Onsager's bound for 45 line charges in an anisotropic harmonic trap

45 classical line charges (or point vortices) move in a plane: 40 of kind A (charge q = 1), 3 of kind B (charge q = 2) and 2 of kind C (charge q = 6). A pair at distance r has the energy −qq′ ln r, and the trap gives each particle q(x² + 4y²)/2. Enclose the lowest energy E₀.

Bounds are rounded outwards (lower ones down, upper ones up). Gaps come from the printed bounds, and shares of the gap are rounded so that they add up.

Onsager's idea is to smear each charge over a disc of radius a. By Newton's theorem that can only lower the repulsions, and it adds the self-energy q²(1/8 − ½ ln a). The result is a charged fluid, whose energy is convex in its density, so it can't lie below the fluid's equilibrium.

The fluid. A uniform ellipse with charge Q = 58 and semi-axes X, Y has the inner field 2Q(x/X, y/Y)/(X + Y). To cancel the trap it needs X(X + Y) = 116 and Y(X + Y) = 29. So (X + Y)² = 145, X = 9.6333 and Y = 2.4083. Its energy is Q²[3/8 − ½ ln((X + Y)/2)] = 3364[3/8 − ¼ ln(145/4)] = −1758.060.

Smearing also raises a particle's trap energy by (5/8)qa². The two costs are least at a² = (2/5)q, when the disc has the fluid's density, and then total q²(3/8 − ½ ln a). The table uses the unrounded a.
kind | a | cost each | cost in all
A | 0.6325 | 0.60407 | 24.163
B | 0.8944 | 1.72314 | 5.169
C | 1.5492 | 5.62078 | 11.242
Subtracting 40.574 gives E₀ ≥ −1798.634.

The best of 300 numerical descents gives −1798.634 ≤ E₀ ≤ −1798.326. Smearing adds 12.40 to each of its second moments Σqx², which the table compares with the fluid's.
axis | fluid's edge | farthest particle | fluid's moment | crystal's | smeared crystal's
x | 9.63 | 9.06 | 1346 | 1333 | 1345
y | 2.41 | 1.97 | 84.10 | 71.64 | 84.04

Overlapping discs account for 12.4% of the gap (uncertified, from unrounded values): 47 AA pairs within 1.26, the closest at 1.05 (6.4%); 14 AB pairs within 1.53, the closest at 1.35 (1.5%); 12 AC pairs within 2.18, the closest at 1.96 (4.2%) and 1 BC pair within 2.44, the closest at 2.30 (0.3%). The rest is the smeared crystal's energy above the fluid's. Relative to Σq² = 124, the gap is 0.25%. Other shapes, each at its best size, do no better:
smearing | lower bound | gap
hollow rings | −1804.63 | 5.1%
Gaussian clouds | −1801.03 | 2.2%
discs of one radius, 0.925 | −1809.5 | 9.0%